Second-order bounds on the C4–C5 spin correlation in isoxazole

Isoxazole, C₃H₃NO, is the planar ring O–N–CH–CH–CH, numbered 1 to 5 in that order. The ring atoms lie on a circle in the yz plane, with z pointing from its centre to O1 and numbers increasing from +z towards +y, and outside bonds are radial. It has O1–N2 = 1.38, N2–C3 = 1.31, C3–C4 = 1.43, C4–C5 = 1.37, C5–O1 = 1.33 and C–H = 1.09 Å. Ĥ is the Coulomb Hamiltonian of 6 π electrons (30 more are frozen) in 5 orbitals: π₁² π₂² π₃² of Hartree–Fock (RHF) in cc-pVDZ, and the 2 virtual π combinations closest to the STO-3G space. Its rounded integrals define a finite-basis problem, not the continuum one. Energies are in Eh, with totals counted from E(RHF) = −244.600 Eh. The Fock levels are π₁ −0.661 (57% on O1), π₂ −0.429 (40% on C3), π₃ −0.363 (37% on C4), π₄ 0.211 (32% on C5) and π₅ 0.331 (38% on C4). Percentages are uncertified weights of orbitals on atoms and, below, of vectors in excitations i → a of the RHF determinant (only the largest are listed).

ψ is the lowest of 50 ¹A′ states (in Cs), and A is the C4–C5 spin correlation, the scalar product of the π spins on the two atoms. Operators are projected on these states. Atomic orbitals are the valence STO-3G functions, projected on the active orbitals and Löwdin-orthogonalized. Enclose ⟨A⟩ in ψ with a width quadratic in the error of the trial states φ: the normalized Møller–Plesset wavefunctions through a given order. A sharp floor under the second level may be used. Bounds are rounded outwards. Widths are taken from the printed bounds; other table entries, intermediate steps and diagnostics use unrounded values.

As exceptions, shares of the width and ratios quoted in the text come from the printed numbers. The bound s on the sine of φ's angle to ψ is rounded up.

On the ¹A′ states, verified factorizations give A₋ = −0.75 ≤ A ≤ A₊ = 0.25. The second ¹A′ level (29% π₂ → π₄), rounded down, is β = 0.260. A verified Cholesky factorization of Ĥ − β plus a rank-one term proves that only ψ lies below it (this step needs the whole matrix, and is not timed below). Let E and a be the means in φ, r = (Ĥ − E)φ, σ = ‖r‖ and f = (A − a)φ. By Temple and Eckart, the sine of φ's angle to ψ is at most s = σ/√(σ² + (β − E)²).

For x ⊥ φ, subtracting [Ĥ, |x⟩⟨φ| − |φ⟩⟨x|] from A leaves ⟨A⟩ unchanged since ψ is an eigenstate (the hypervirial theorem). In φ, the mean becomes a′ = a − 2⟨r, x⟩ and the spread ρ = ‖f − Kx‖, where K is Ĥ − E projected off φ. Splitting ψ along and across φ then puts ⟨A⟩ between a′ ∓ 2sρ + s²(A∓ − a′ ∓ 2σ‖x‖), and solving Kx ≈ f removes the term linear in s.

Order 4 has E = −0.0528 and σ = 0.01119, so s = 0.01119/√(0.01119² + 0.3128²) ≈ 0.0358. It has a = −0.34478, ‖f‖ = 0.3842 and ⟨r, f⟩ = 0.00186. On f, K has mean 0.63762 and root mean square 0.69218, so the best multiple is x = (0.63762/0.69218²) f = 1.33 f, with ρ = 0.3842×√(1 − (0.63762/0.69218)²) ≈ 0.150. With x minimizing ρ among m vectors f, Kf, …:
m | ms | ρ | ‖x‖ | a′ | 2sρ | lower | upper
0 | – | 0.384 | 0 | −0.34478 | 0.0275 | −0.373 | −0.316
1 | 0.1 | 0.150 | 0.511 | −0.34972 | 0.0107 | −0.361 | −0.338
2 | 0.3 | 0.0712 | 0.700 | −0.35097 | 0.00509 | −0.357 | −0.345
4 | 0.6 | 0.0136 | 0.806 | −0.35109 | 0.000972 | −0.3526 | −0.3493
8 | 0.9 | 0.000672 | 0.813 | −0.35100 | 4.81×10⁻⁵ | −0.3516 | −0.3501
16 | 1 | 6.76×10⁻⁷ | 0.813 | −0.35100 | 4.84×10⁻⁸ | −0.3516 | −0.3502

At m = 8 the bounds are −0.35100 − 4.81×10⁻⁵ − 0.00128×(0.399 + 0.018) and −0.35100 + 4.81×10⁻⁵ + 0.00128×(0.601 + 0.018). The two terms in ρ are then 6.4% of the width, against 96% at m = 0. The last x is 21% π₃ → π₄, 20% π₂ → π₄ and 13% π₃² → π₄ π₅, and its largest contributions to a′ − a are −0.0016 (π₃² → π₄ π₅), −0.00090 (π₃ → π₄) and −0.00062 (π₂ π₃ → π₄ π₅).

Diagonalization gives −0.3509957, from which these errors are counted. Each row uses the first m within 15% of its best width, and the last column divides its width by 0.101, the distance from RHF's −0.250 to the uncertified true −0.351 (A₋ or A₊ marks a bound no better than that):
φ | dimension | σ | s | error of a | of the last a′ | width at m = 0 | m used | lower | upper | relative width
RHF | 1 | 0.209 | 0.628 | 0.10 | −0.0090 | 1.0 | 4 | −0.69 | 0.05 | 7.3
order 1 | 28 | 0.0866 | 0.276 | 0.051 | −0.00052 | 0.50 | 8 | −0.393 | −0.295 | 0.97
order 2 | 50 | 0.0424 | 0.136 | 0.026 | −3.5×10⁻⁵ | 0.23 | 8 | −0.360 | −0.338 | 0.22
order 3 | 50 | 0.0218 | 0.0697 | 0.013 | −5.4×10⁻⁶ | 0.12 | 8 | −0.3533 | −0.3478 | 0.054
order 4 | 50 | 0.0112 | 0.0358 | 0.0062 | −3.8×10⁻⁶ | 0.057 | 8 | −0.3516 | −0.3501 | 0.015
order 6 | 50 | 0.00277 | 0.00885 | 0.0011 | −1.2×10⁻⁶ | 0.014 | 16 | −0.351029 | −0.350949 | 0.00079
order 8 | 50 | 0.000599 | 0.00192 | 4.2×10⁻⁵ | −1.7×10⁻⁷ | 0.0031 | 16 | −0.3509974 | −0.3509936 | 3.8×10⁻⁵

From order 1 to order 8, s falls 140-fold, the plain width 160-fold and the corrected one 26000-fold. The RHF value, −0.24951492, is first excluded by order 1, and order 8 proves that correlation in this space lowers ⟨A⟩ by 0.1014786 to 0.1014825. ⟨A⟩ is negative, as order 1 is the first to prove. Since separable states of two orbitals cannot go below −1/4, these two are entangled.